# Onsager's bound, improved by the squares of the random-phase approximation: one C–C σ bond and one C–H σ bond of 1,4-pentadiene with its C3–C4 bond stretched to 1.95 Å

1,4-pentadiene (C₅H₈, SMILES C=CCC=C, with its heavy atoms numbered from the left), with its C3–C4 bond stretched from 1.50 to 1.95 Å. Bond lengths in Å: C3–H9 1.09. We keep 4 electrons in 4 localized RHF/6-31G orbitals, and freeze the other 34. Filled in the mean field: 1 = σ(C3–H9), 2 = σ(C3–C4). Empty: 3 = σ*(C3–C4), 4 = σ*(C3–H9).

H = Σ h_pq E_pq + ½ Σ (pq|rs) (E_pq E_rs − δ_qr E_ps), where E_pq = a†_p↑ a_q↑ + a†_p↓ a_q↓. It is defined by these rounded integrals, in millihartree, with h_pq = h_qp and (pq|rs) = (qp|rs) = (rs|pq). Any others are zero.
h11 = −2071, h22 = −1764, h33 = −1334, h44 = −1185, h12 = −101, h13 = −46, h14 = −136, h23 = −186, h24 = −40, h34 = −40
(11|11) = 688, (11|22) = 362, (11|33) = 391, (11|44) = 638, (22|22) = 548, (22|33) = 533, (22|44) = 362, (33|33) = 560, (33|44) = 394, (44|44) = 639
(12|12) = 16, (13|13) = 22, (14|14) = 159, (23|23) = 156, (24|24) = 15, (34|34) = 20
(11|12) = 8, (11|13) = 2, (11|14) = −1, (11|23) = 108, (11|24) = 25, (11|34) = 9, (22|12) = 22, (22|13) = 26, (22|14) = 74, (22|23) = −13, (22|24) = 1, (22|34) = 7, (33|12) = 18, (33|13) = 21, (33|14) = 91, (33|34) = 2, (44|12) = 3, (44|13) = −1, (44|14) = −12, (44|23) = 112, (44|24) = 19, (44|34) = 3
(12|13) = 17, (12|14) = 12, (12|23) = 7, (12|24) = 11, (12|34) = 14, (13|14) = 8, (13|24) = 13, (13|34) = 17, (14|23) = 42, (14|24) = −8, (14|34) = −7, (23|24) = 4, (23|34) = −5, (24|34) = 16

Proved bounds are rounded outwards, the gaps between them come from the printed numbers, and a number after “at most” is rounded up. Means, estimates and other approximate numbers below are rounded one at a time, so a list of them can miss its exact total in the last digit, and one that shows as zero may just be small. The bounds and gains that are used to compare choices come from unrounded coefficients, so a proof with rounded ones can differ from them. Choices that are combined are tuned again together, so their gains do not simply add.

The aim is to bound the lowest energy E of 4 electrons from below, by writing H as nonnegative operators plus a one-electron operator. Write E12 for E_pq with p = 1 and q = 2, n1 = E11, T12 = E12 + E21 and |A|² = A†A.

## The repulsion as a sum of squares

Measure the densities from their mean-field values: δn1 = n1 − 2, δn2 = n2 − 2, δn3 = n3 and δn4 = n4. Let X_pq be δn_p for p = q and T_pq for p < q, and W = ½ Σ (pq|rs) X_pq X_rs, summed over p ≤ q and r ≤ s. Then H − W = Σ h_pq E_pq + J − S. Here J is the mean field's Hartree potential less its Hartree energy, and S = ½ Σ (pr|rq) E_pq is the self-interaction:
J = −3920 + 2100 n1 + 1820 n2 + 1848 n3 + 2000 n4 + 60 T12 + 56 T13 + 146 T14 + 190 T23 + 52 T24 + 32 T34
S = 442.5 n1 + 367.5 n2 + 379 n3 + 416.5 n4 + 11 T12 + 11.5 T13 + 7.5 T14 + 10 T23 + 13.5 T24 + 8.5 T34

Completing the square in each X in turn (a Cholesky factorization) writes W as a sum of squares of Hermitian operators, whose weights are all positive: δn1 344, δn2 179, δn3 19, δn4 22, T12 7.1, T13 1.9, T14 54, T23 40, T24 1.7, T34 0.66. Dropping W, as Onsager did, leaves
H ≥ −3920 − 413.5 n1 − 311.5 n2 + 135 n3 + 398.5 n4 − 52 T12 − 1.5 T13 + 2.5 T14 − 6 T23 − 1.5 T24 − 16.5 T34
A one-electron operator is least when the lowest eigenvectors of its matrix are filled with two electrons each. Its eigenvalues, rounded down, are −435.4, −289.8, 134 and 399.5, so E ≥ −3920 − 2·435.4 − 2·289.8 = −5370.4. Here and below, weights and slacks are shown rounded, but the weights' signs and the bounds on the eigenvalues were checked in exact arithmetic.

## A trial state

H is small enough to diagonalize numerically, so we use the ground state and its energy to choose a short trial state, allowing up to seven configurations and 26 determinants in all. For an upper bound, mix these configurations, where |2200⟩ means a†_1↑ a†_1↓ a†_2↑ a†_2↓ acting on the vacuum, and so on:
φ1 = |2200⟩
φ2 = |2020⟩
φ3 = |0202⟩
φ4 = |↑↑↓↓⟩ − 2|↑↓↑↓⟩ + |↑↓↓↑⟩ + |↓↑↑↓⟩ − 2|↓↑↓↑⟩ + |↓↓↑↑⟩
φ5 = |0022⟩
φ6 = |0220⟩
The determinant |2200⟩ has the energy −2·2071 − 2·1764 + 688 + 548 + 4·362 − 2·16 = −5018. By the Slater–Condon rules, the lower triangle of ⟨φi|H + 5018|φj⟩ is
φ1: 0
φ2: 156, 976
φ3: 159, 0, 1725
φ4: 252, 168, 168, 17790
φ5: 0, 159, 156, 252, 2715
φ6: 22, 16, 20, −84, 15, 1750
Take ψ = 100 φ1 − 15 φ2 − 9 φ3 − φ4 + 2 φ5 − φ6. Then ⟨ψ|H + 5018|ψ⟩ = −426763 and ⟨ψ|ψ⟩ = 10323, so E ≤ −5018 − 426763/10323 ≤ −5059.3.

## Where the slack is

Dropping W treats every X as if it could stay at zero. But in |2200⟩ a transition density T_ia, from an orbital i to an emptier orbital a, has ⟨T_ia²⟩ = n_i − n_a, so the loss should be near ½ Σ (n_i − n_a)(ia|ia) = 22 + 159 + 156 + 15 = 352. The bounds are in fact about 311.1 apart, of which ⟨W⟩ in ψ is 275.9, and 35.2 is the one-electron operator's mean in ψ above its minimum.

## Squares that nearly vanish on the ground state

The de-excitation E_ia gives zero on the mean-field state, so a square built around it wastes little. With a little T_ia added, w E_ia + c T_ia = (w + c) E_ia + c E_ai has the form of an annihilation operator of the random-phase approximation. For any C = Σ c_pq X_pq and w > 0,
|w E_ia + C|²/w = w E_ai E_ia + ½ (T_ia C + C T_ia) + C²/w + ½ [E_ai − E_ia, C].
The two middle terms come out of W. The commutator is a one-electron operator, by [E_pq, E_rs] = δ_qr E_ps − δ_ps E_rq. The first term has to be paid for by the gap between the two orbitals' levels, which are the coefficients of n_i and n_a in the bound on H above. The operator E_ai E_ia is at most 2, and vanishes if a is empty or i is full, so for any split w = u + v with u, v ≥ 0,
2u (2 − n_i) + 2v n_a − w E_ai E_ia ≥ 0.
Subtracting this from H raises level i by 2u and lowers level a by 2v. For an estimate take C = c T_ia alone. It uses up the term ½ K T_ia² of W, where K = (ia|ia), when c + c²/w = K/2, and its commutator c (n_a − n_i) then gains c for each electron that i has more than a. The levels meet when 2w + 2c reaches their gap Δ, which gives c = KΔ/(2K + 2Δ).

| excitation i → a | K | Δ | c | w | estimated gain |
| --- | --- | --- | --- | --- | --- |
| 1 → 3 | 22 | 548.5 | 10.6 | 264 | 21 |
| 1 → 4 | 159 | 812 | 66.5 | 340 | 133 |
| 2 → 3 | 156 | 446.5 | 58 | 165 | 116 |
| 2 → 4 | 15 | 710 | 7.3 | 348 | 15 |

Excitations that share an orbital have to share its distance from the Fermi level, so begin with the best set that share none, leaving out any that gains under a tenth as much as the largest. That is 1 → 4 and 2 → 3, for an estimated gain of 249. Once T_ia² is used up, W can stay positive only if its other terms with T_ia go too. So each further X_pq enters C with about (ia|pq)/(1 + 2c/w), less whatever any other squares already take of that coupling. Since all the levels have to fit around one Fermi level, we take w and its split into u and v from a numerical optimization of every coefficient, and then tune them to suit this rule for C.

For 1 → 4 take u = 110 and v = 170:
440 − 220 n1 + 340 n4 − 280 E41E14 ≥ 0
|280 E14 + C14|²/280 ≥ 0, with C14 = 64 T14 − 6 δn1 + 52 δn2 + 63 δn3 − 14 δn4 + 8 T12 + 6 T13 + 17.8 T23 − 6 T24 − 5 T34
½ [E41 − E14, C14] = −64 n1 + 64 n4 + 3 T12 + 2.5 T13 + 4 T14 + 4 T24 + 3 T34

For 2 → 3 take u = 80 and v = 62:
320 − 160 n2 + 124 n3 − 142 E32E23 ≥ 0
|142 E23 + C23|²/142 ≥ 0, with C23 = 55.1 T23 + 61 δn1 − 11 δn2 − 4 δn3 + 64 δn4 + 3 T12 + 9 T14 + 3 T24 − 2 T34
½ [E32 − E23, C23] = −55.1 n2 + 55.1 n3 + 1.5 T13 − 3.5 T23 + T24 + 1.5 T34

Subtract all these nonnegative operators from H. An exact Cholesky factorization confirms that what remains of W is still a sum of squares. Its terms in the T_ia² are roughly
11 T13² + 0.30 T14² + 0.39 T23² + 7.3 T24²
Dropping it leaves
H ≥ −4680 − 129.5 n1 − 96.4 n2 − 44.1 n3 − 5.5 n4 − 55 T12 − 5.5 T13 − 1.5 T14 − 2.5 T23 − 6.5 T24 − 21 T34
Its eigenvalues, rounded down, are −170.9, −56, −52.8 and 4, so E ≥ −4680 − 2·170.9 − 2·56 = −5133.8.

The lower bound is at most 74.5 below the upper bound. Evaluating each nonnegative part in ψ shows where that slack lies.

| part | slack |
| --- | --- |
| the bound on E41E14 | 4.8 |
| the square for 1 → 4 | 8.2 |
| the bound on E32E23 | 6.4 |
| the square for 2 → 3 | 9.1 |
| what remains of W | 39.4 |
| the one-electron part | 6.6 |

## What to add next

- A square for another excitation takes its exchange integral out of W, but competes for the same gaps.
- The bound on E_ai E_ia is loose when both electrons have moved from i to a. Squares of pair operators can put that slack to use. A plain square leaves a loss of K − 2c = K²/(K + Δ), which is roughly twice the pair's true correlation energy, so they should win back about half of that.
- Any sum q of the δn is an integer, so q(q + 1) ≥ 0 and q(q − 1) ≥ 0. Subtracting a multiple of the first spends some of W to lower those orbitals' levels, and of the second to raise them, which can leave more room for u and v.
- A leftover term in T_ia lets the one-electron part mix i and a without paying any repulsion. Centring the squares on another density adds that density's potential, which can cancel the term.

With every coefficient optimized numerically, the inequalities used so far would give about −5132.4. The table has a selection of candidates. The last column is how much each candidate would add to that, optimized in the same way (computed, not proved).

| candidate | evidence | gain |
| --- | --- | --- |
| a square for 1 → 3 | what remains of W's T13² term is 21 in ψ, and level 3 is now 85 above level 1 | 9.9 |
| a square for 2 → 4 | what remains of W's T24² term is 14 in ψ, and level 4 is now 91 above level 2 | 8.8 |
| pair squares for 1 → 4 | ½ K²/(K + Δ) ≈ 13.0 | 11.1 |
| pair squares for 2 → 3 | ½ K²/(K + Δ) ≈ 20.2 | 14.0 |
| a downward shift of levels 2 and 3 | now at −96 and −44 | 0.0 |
| an upward shift of levels 2 and 3 | now at −96 and −44 | 0.0 |
| new centres | T24 has the coefficient −7, and level 4 is now 91 above level 2 | 2.0 |

Go through the best candidates in order of gain, keeping each that still adds enough to those already kept, up to three now and two more in a second and last round. What counts as enough is set afresh in each round, from its best gain and the distance to the upper bound. Take pair squares for 2 → 3, pair squares for 1 → 4 and a square for 1 → 3, for a bound of about −5096.0.

After that the others would add: a square for 2 → 4, 12.6; a downward shift of levels 2 and 3, 0.0; an upward shift of levels 2 and 3, 0.0; new centres, 5.0.

Take a square for 2 → 4 as well, for a bound of about −5083.4. We also tried new centres on top of that, but the gain was only 0.7.

## The improved proof

Start again from Onsager's form of H, with new weights and with operators D in place of the C. The weights are found as before, and the D follow the same rule as the C. With that rule and the rounding, the proof can fall short of the optimized bound.

With the pair operator P_p = a_p↓ a_p↑, the bound on E_ai E_ia still holds after subtracting 2u |P_i†|² + 2v |P_a|². Put in their place 2u |P_i† + t P_a†|² + 2v |P_a + t P_i|², which nearly vanish if −t is near the amplitude for moving the pair from i to a. Since 2 (P_a†P_i + P_i†P_a) = T_ia² − 2 E_ai E_ia + n_a − n_i, 2|P_i|² ≤ n_i and 2|P_a†|² ≤ 2 − n_a, that gives
2u (2 − n_i) + 2v n_a + ½ s (T_ia² + n_a − n_i) + u t² (2 − n_a) + v t² n_i − w E_ai E_ia ≥ 0,
where s = 2 (u + v) t and w = u + v + s. We round u t² and v t² up.

For 1 → 4 take u = 72, v = 140 and s = 57, so that t ≈ 0.13:
290.8 − 169.9 n1 + 307.1 n4 + 28.5 T14² − 269 E41E14 ≥ 0
|269 E14 + D14|²/269 ≥ 0, with D14 = 43.1 T14 − 8 δn1 + 57 δn2 + 69 δn3 − 17 δn4 + 9 T12 + 5.6 T13 + 18.6 T23 − 5.8 T24 − 5 T34
½ [E41 − E14, D14] = −43.1 n1 + 43.1 n4 + 2.9 T12 + 2.5 T13 + 4.5 T14 + 4.5 T24 + 2.8 T34

For 2 → 3 take u = 77, v = 44 and s = 48, so that t ≈ 0.20:
314.2 − 176.2 n2 + 108.9 n3 + 24 T23² − 169 E32E23 ≥ 0
|169 E23 + D23|²/169 ≥ 0, with D23 = 42 T23 + 72 δn1 − 14 δn2 − 6 δn3 + 76 δn4 + 4 T12 − 0.5 T13 + 11.7 T14 + 2.7 T24 − 3 T34
½ [E32 − E23, D23] = −42 n2 + 42 n3 + 0.25 T12 + 2 T13 − 4 T23 + 1.5 T24 + 1.35 T34

For 1 → 3 take u = 28 and v = 0:
112 − 56 n1 − 28 E31E13 ≥ 0
|28 E13 + D13|²/28 ≥ 0, with D13 = 7.7 T13 − δn1 + 15 δn2 + 12 δn3 − 2 δn4 + 9 T12 + 0.6 T14 − 0.1 T23 + 4.3 T24 + 9 T34
½ [E31 − E13, D13] = −7.7 n1 + 7.7 n3 + 0.05 T12 − 6.5 T13 − 4.5 T14 + 4.5 T23 + 0.3 T34

For 2 → 4 take u = 0 and v = 32:
64 n4 − 32 E42E24 ≥ 0
|32 E24 + D24|²/32 ≥ 0, with D24 = 5.4 T24 + 17 δn1 − δn2 + 12 δn4 + 6 T12 + 4.9 T13 − 0.7 T14 + 0.5 T23 + 10 T34
½ [E42 − E24, D24] = −5.4 n2 + 5.4 n4 + 0.35 T12 + 3 T14 − 5 T23 − 6.5 T24 + 0.25 T34

Subtract all these nonnegative operators from H. An exact Cholesky factorization confirms that what remains of W is still a sum of squares. Its terms in the T_ia² are roughly
0.31 T13² + 0.16 T14² + 0.27 T23² + 0.36 T24²
Dropping it leaves
H ≥ −4637 − 136.8 n1 − 87.9 n2 − 23.6 n3 − 21.1 n4 − 55.55 T12 + 0.5 T13 − 0.5 T14 − 1.5 T23 − T24 − 21.2 T34
Its eigenvalues, rounded down, are −173.1, −52, −43.4 and −1.2, so E ≥ −4637 − 2·173.1 − 2·52 = −5087.2.

The lower bound is at most 27.9 below the upper bound. Evaluating each nonnegative part in ψ shows where that slack lies.

| part | slack |
| --- | --- |
| the bound on E41E14 | 1.3 |
| the square for 1 → 4 | 2.4 |
| the bound on E32E23 | 0.9 |
| the square for 2 → 3 | 1.6 |
| the bound on E31E13 | 1.0 |
| the square for 1 → 3 | 5.3 |
| the bound on E42E24 | 1.1 |
| the square for 2 → 4 | 3.5 |
| what remains of W | 5.0 |
| the one-electron part | 5.8 |

## Result

So −5087.2 ≤ E ≤ −5059.3 is proved for this Hamiltonian. The window is 27.9 millihartree wide, against the 41.3 by which the upper bound lies below the mean-field determinant. Diagonalizing in floating point gives E ≈ −5060.1, which isn't part of the proof.

# The same method for one C–C σ bond and one C–H σ bond of 1,4-pentadiene

1,4-pentadiene (C₅H₈, SMILES C=CCC=C, with its heavy atoms numbered from the left). Bond lengths in Å: C3–C4 1.50; C3–H9 1.09. We keep 4 electrons in 4 localized RHF/6-31G orbitals, and freeze the other 34. Filled in the mean field: 1 = σ(C3–H9), 2 = σ(C3–C4). Empty: 3 = σ*(C3–C4), 4 = σ*(C3–H9). The exchange integrals (pq|pq) listed below are rounded up, to keep the repulsion positive.

H = Σ h_pq E_pq + ½ Σ (pq|rs) (E_pq E_rs − δ_qr E_ps), where E_pq = a†_p↑ a_q↑ + a†_p↓ a_q↓. It is defined by these rounded integrals, in units of 5 millihartree, with h_pq = h_qp and (pq|rs) = (qp|rs) = (rs|pq). Any others are zero.
h11 = −427, h22 = −445, h33 = −253, h44 = −254, h12 = −29, h13 = −11, h14 = −34, h23 = −33, h24 = −10, h34 = −6
(11|11) = 137, (11|22) = 81, (11|33) = 84, (11|44) = 127, (22|22) = 139, (22|33) = 127, (22|44) = 83, (33|33) = 127, (33|44) = 86, (44|44) = 128
(12|12) = 4, (13|13) = 5, (14|14) = 32, (23|23) = 31, (24|24) = 4, (34|34) = 5
(11|12) = 5, (11|13) = 1, (11|14) = −1, (11|23) = 19, (11|24) = 5, (11|34) = 2, (22|12) = 3, (22|13) = 6, (22|14) = 19, (22|23) = −2, (22|24) = 1, (22|34) = 1, (33|12) = 2, (33|13) = 4, (33|14) = 21, (33|23) = −1, (44|12) = 3, (44|14) = −2, (44|23) = 20, (44|24) = 4, (44|34) = 1
(12|13) = 3, (12|14) = 1, (12|23) = 2, (12|24) = 3, (12|34) = 3, (13|14) = 1, (13|23) = −1, (13|24) = 3, (13|34) = 4, (14|23) = 8, (14|24) = −1, (14|34) = −2, (23|24) = 1, (23|34) = −1, (24|34) = 4

The aim is to bound the lowest energy E of 4 electrons from below, by writing H as nonnegative operators plus a one-electron operator.

## The repulsion as a sum of squares

Measure the densities from their mean-field values: δn1 = n1 − 2, δn2 = n2 − 2, δn3 = n3 and δn4 = n4. Then H − W = Σ h_pq E_pq + J − S.
J = −876 + 436 n1 + 440 n2 + 422 n3 + 420 n4 + 16 T12 + 14 T13 + 36 T14 + 34 T23 + 12 T24 + 6 T34
S = 89 n1 + 89 n2 + 84 n3 + 84.5 n4 + 3 T12 + 2.5 T13 + 2 T14 + 2 T23 + 2.5 T24 + 1.5 T34

Completing the square in each X in turn (a Cholesky factorization) writes W as a sum of squares of Hermitian operators, whose weights are all positive: δn1 69, δn2 46, δn3 4.9, δn4 4.7, T12 1.7, T13 1.2, T14 12, T23 8.4, T24 0.61, T34 0.22. Dropping W, as Onsager did, leaves
H ≥ −876 − 80 n1 − 94 n2 + 85 n3 + 81.5 n4 − 16 T12 + 0.5 T13 − T23 − 0.5 T24 − 1.5 T34
Its eigenvalues, rounded down, are −104.47, −69.55, 80.94 and 85.55, so E ≥ −876 − 2·104.47 − 2·69.55 = −1224.04.

## A trial state

H is small enough to diagonalize numerically, so we use the ground state and its energy to choose a short trial state, allowing up to seven configurations and 26 determinants in all. For an upper bound, mix these configurations, where |2200⟩ means a†_1↑ a†_1↓ a†_2↑ a†_2↓ acting on the vacuum, and so on:
φ1 = |2200⟩
φ2 = |0202⟩
φ3 = |2020⟩
φ4 = |↑↑↓↓⟩ − 2|↑↓↑↓⟩ + |↑↓↓↑⟩ + |↓↑↑↓⟩ − 2|↓↑↓↑⟩ + |↓↓↑↑⟩
φ5 = |0022⟩
φ6 = |0220⟩
The determinant |2200⟩ has the energy −2·427 − 2·445 + 137 + 139 + 4·81 − 2·4 = −1152. By the Slater–Condon rules, the lower triangle of ⟨φi|H + 1152|φj⟩ is
φ1: 0
φ2: 32, 345
φ3: 31, 0, 382
φ4: 48, 30, 30, 4656
φ5: 0, 31, 32, 48, 727
φ6: 5, 5, 4, −18, 4, 468
Take ψ = 100 φ1 − 9 φ2 − 8 φ3 − φ4 + φ5 − φ6. Then ⟨ψ|H + 1152|ψ⟩ = −59592 and ⟨ψ|ψ⟩ = 10159, so E ≤ −1152 − 59592/10159 ≤ −1157.86.

## Where the slack is

Dropping W treats every X as if it could stay at zero. But in |2200⟩ a transition density T_ia, from an orbital i to an emptier orbital a, has ⟨T_ia²⟩ = n_i − n_a, so the loss should be near ½ Σ (n_i − n_a)(ia|ia) = 5 + 32 + 31 + 4 = 72. The bounds are in fact about 66.18 apart, of which ⟨W⟩ in ψ is 60.80, and 5.37 is the one-electron operator's mean in ψ above its minimum. Rounding accounts for the remaining 0.01.

## Squares that nearly vanish on the ground state

| excitation i → a | K | Δ | c | w | estimated gain |
| --- | --- | --- | --- | --- | --- |
| 1 → 3 | 5 | 165 | 2.43 | 80.1 | 4.9 |
| 1 → 4 | 32 | 161.5 | 13.35 | 67.4 | 26.7 |
| 2 → 3 | 31 | 179 | 13.2 | 76.3 | 26.4 |
| 2 → 4 | 4 | 175.5 | 1.96 | 85.8 | 3.9 |

Excitations that share an orbital have to share its distance from the Fermi level, so begin with the best set that share none, leaving out any that gains under a tenth as much as the largest. That is 1 → 4 and 2 → 3, for an estimated gain of 53.1. Once T_ia² is used up, W can stay positive only if its other terms with T_ia go too. So each further X_pq enters C with about (ia|pq)/(1 + 2c/w), less whatever any other squares already take of that coupling.

For 1 → 4 take u = 29 and v = 30:
116 − 58 n1 + 60 n4 − 59 E41E14 ≥ 0
|59 E14 + C14|²/59 ≥ 0, with C14 = 12.99 T14 − 1.6 δn1 + 13.3 δn2 + 14.7 δn3 − 2.3 δn4 + 0.6 T12 + 0.7 T13 + 2.69 T23 − 0.7 T24 − 1.3 T34
½ [E41 − E14, C14] = −12.99 n1 + 12.99 n4 + 0.35 T12 + 0.65 T13 + 0.35 T14 + 0.3 T24 + 0.35 T34

For 2 → 3 take u = 33 and v = 32:
132 − 66 n2 + 64 n3 − 65 E32E23 ≥ 0
|65 E23 + C23|²/65 ≥ 0, with C23 = 12.83 T23 + 13.7 δn1 − 2.3 δn2 − 1.7 δn3 + 14.5 δn4 + 1.4 T12 − 0.8 T13 + 2.96 T14 + 0.8 T24 − 0.6 T34
½ [E32 − E23, C23] = −12.83 n2 + 12.83 n3 + 0.4 T12 + 0.7 T13 − 0.3 T23 + 0.3 T24 + 0.4 T34

Subtract all these nonnegative operators from H. An exact Cholesky factorization confirms that what remains of W is still a sum of squares. Its terms in the T_ia² are roughly
2.5 T13² + 0.015 T14² + 0.015 T23² + 2.0 T24²
Dropping it leaves
H ≥ −1124 − 9.01 n1 − 15.17 n2 + 8.17 n3 + 8.51 n4 − 16.75 T12 − 0.85 T13 − 0.35 T14 − 0.7 T23 − 1.1 T24 − 2.25 T34
Its eigenvalues, rounded down, are −29.19, 4.88, 6.16 and 10.63, so E ≥ −1124 − 2·29.19 + 2·4.88 = −1172.62.

The lower bound is at most 14.76 below the upper bound.

| part | slack |
| --- | --- |
| the bound on E41E14 | 1.00 |
| the square for 1 → 4 | 1.44 |
| the bound on E32E23 | 0.88 |
| the square for 2 → 3 | 1.35 |
| what remains of W | 9.19 |
| the one-electron part | 0.89 |
| rounding of the total and of the rows above | 0.01 |

## What to add next

With every coefficient optimized numerically, the inequalities used so far would give about −1172.47. The table has a selection of candidates. The last column is how much each candidate would add to that, optimized in the same way (computed, not proved).

| candidate | evidence | gain |
| --- | --- | --- |
| a square for 1 → 3 | what remains of W's T13² term is 4.8 in ψ, and level 3 is now 17.2 above level 1 | 2.73 |
| a square for 2 → 4 | what remains of W's T24² term is 3.9 in ψ, and level 4 is now 23.7 above level 2 | 2.41 |
| pair squares for 1 → 4 | ½ K²/(K + Δ) ≈ 2.65 | 2.23 |
| pair squares for 2 → 3 | ½ K²/(K + Δ) ≈ 2.29 | 2.02 |
| a downward shift of levels 1 and 4 | now at −9.0 and 8.5 | 0.00 |
| an upward shift of levels 2 and 3 | now at −15.2 and 8.2 | 0.00 |
| new centres | T24 has the coefficient −1.1, and level 4 is now 23.7 above level 2 | 0.22 |

Take a square for 1 → 3, a square for 2 → 4 and pair squares for 1 → 4, for a bound of about −1164.26.

After that the others would add: pair squares for 2 → 3, 2.23; a downward shift of levels 1 and 4, 0.00; an upward shift of levels 2 and 3, 0.00; new centres, 0.05.

Take pair squares for 2 → 3 as well, for a bound of about −1162.03.

## The improved proof

Start again from Onsager's form of H, with new weights and with operators D in place of the C.

For 1 → 4 take u = 23, v = 27 and s = 12, so that t ≈ 0.12:
92.68 − 51.61 n1 + 59.66 n4 + 6 T14² − 62 E41E14 ≥ 0
|62 E14 + D14|²/62 ≥ 0, with D14 = 8.63 T14 − 1.9 δn1 + 15 δn2 + 16.5 δn3 − 2.8 δn4 + 0.7 T12 + 0.73 T13 + 3.17 T23 − 0.74 T24 − 1.5 T34
½ [E41 − E14, D14] = −8.63 n1 + 8.63 n4 + 0.37 T12 + 0.75 T13 + 0.45 T14 + 0.35 T24 + 0.365 T34

For 2 → 3 take u = 26, v = 23 and s = 12, so that t ≈ 0.12:
104.78 − 57.65 n2 + 51.61 n3 + 6 T23² − 61 E32E23 ≥ 0
|61 E23 + D23|²/61 ≥ 0, with D23 = 8.22 T23 + 15.1 δn1 − 2.7 δn2 − 2.1 δn3 + 15.9 δn4 + 1.5 T12 − 0.73 T13 + 3.12 T14 + 0.74 T24 − 0.7 T34
½ [E32 − E23, D23] = −8.22 n2 + 8.22 n3 + 0.365 T12 + 0.75 T13 − 0.3 T23 + 0.35 T24 + 0.37 T34

For 1 → 3 take u = 2.2 and v = 7.9:
8.8 − 4.4 n1 + 15.8 n3 − 10.1 E31E13 ≥ 0
|10.1 E13 + D13|²/10.1 ≥ 0, with D13 = 1.97 T13 + 0.5 δn1 + 3.9 δn2 + 2.6 δn3 − 0.1 δn4 + 1.9 T12 + 0.12 T14 − 0.12 T23 + 1.14 T24 + 2.5 T34
½ [E31 − E13, D13] = −1.97 n1 + 1.97 n3 + 0.06 T12 − 1.05 T13 − 1.25 T14 + 0.95 T23 + 0.06 T34

For 2 → 4 take u = 6.6 and v = 3.1:
26.4 − 13.2 n2 + 6.2 n4 − 9.7 E42E24 ≥ 0
|9.7 E24 + D24|²/9.7 ≥ 0, with D24 = 1.58 T24 + 3.4 δn1 + 0.4 δn2 − 0.1 δn3 + 2.7 δn4 + 1.9 T12 + 1.09 T13 − 0.12 T14 + 0.12 T23 + 2.6 T34
½ [E42 − E24, D24] = −1.58 n2 + 1.58 n4 + 0.06 T12 + 0.95 T14 − 1.3 T23 − 1.15 T24 + 0.06 T34

Subtract all these nonnegative operators from H. An exact Cholesky factorization confirms that what remains of W is still a sum of squares. Its terms in the T_ia² are roughly
0.0059 T13² + 0.0063 T14² + 0.0073 T23² + 0.016 T24²
Dropping it leaves
H ≥ −1108.66 − 13.39 n1 − 13.35 n2 + 7.4 n3 + 5.43 n4 − 16.855 T12 + 0.05 T13 − 0.15 T14 − 0.35 T23 − 0.05 T24 − 2.355 T34
Its eigenvalues, rounded down, are −30.23, 3.44, 3.88 and 8.98, so E ≥ −1108.66 − 2·30.23 + 2·3.44 = −1162.24.

The lower bound is at most 4.38 below the upper bound.

| part | slack |
| --- | --- |
| the bound on E41E14 | 0.15 |
| the square for 1 → 4 | 0.22 |
| the bound on E32E23 | 0.22 |
| the square for 2 → 3 | 0.28 |
| the bound on E31E13 | 0.30 |
| the square for 1 → 3 | 0.95 |
| the bound on E42E24 | 0.29 |
| the square for 2 → 4 | 0.77 |
| what remains of W | 0.48 |
| the one-electron part | 0.72 |

## Result

So −1162.24 ≤ E ≤ −1157.86 is proved for this Hamiltonian. The window is 4.38 wide (about 22 millihartree), against the 5.86 by which the upper bound lies below the mean-field determinant. Diagonalizing in floating point gives E ≈ −1157.98, which isn't part of the proof.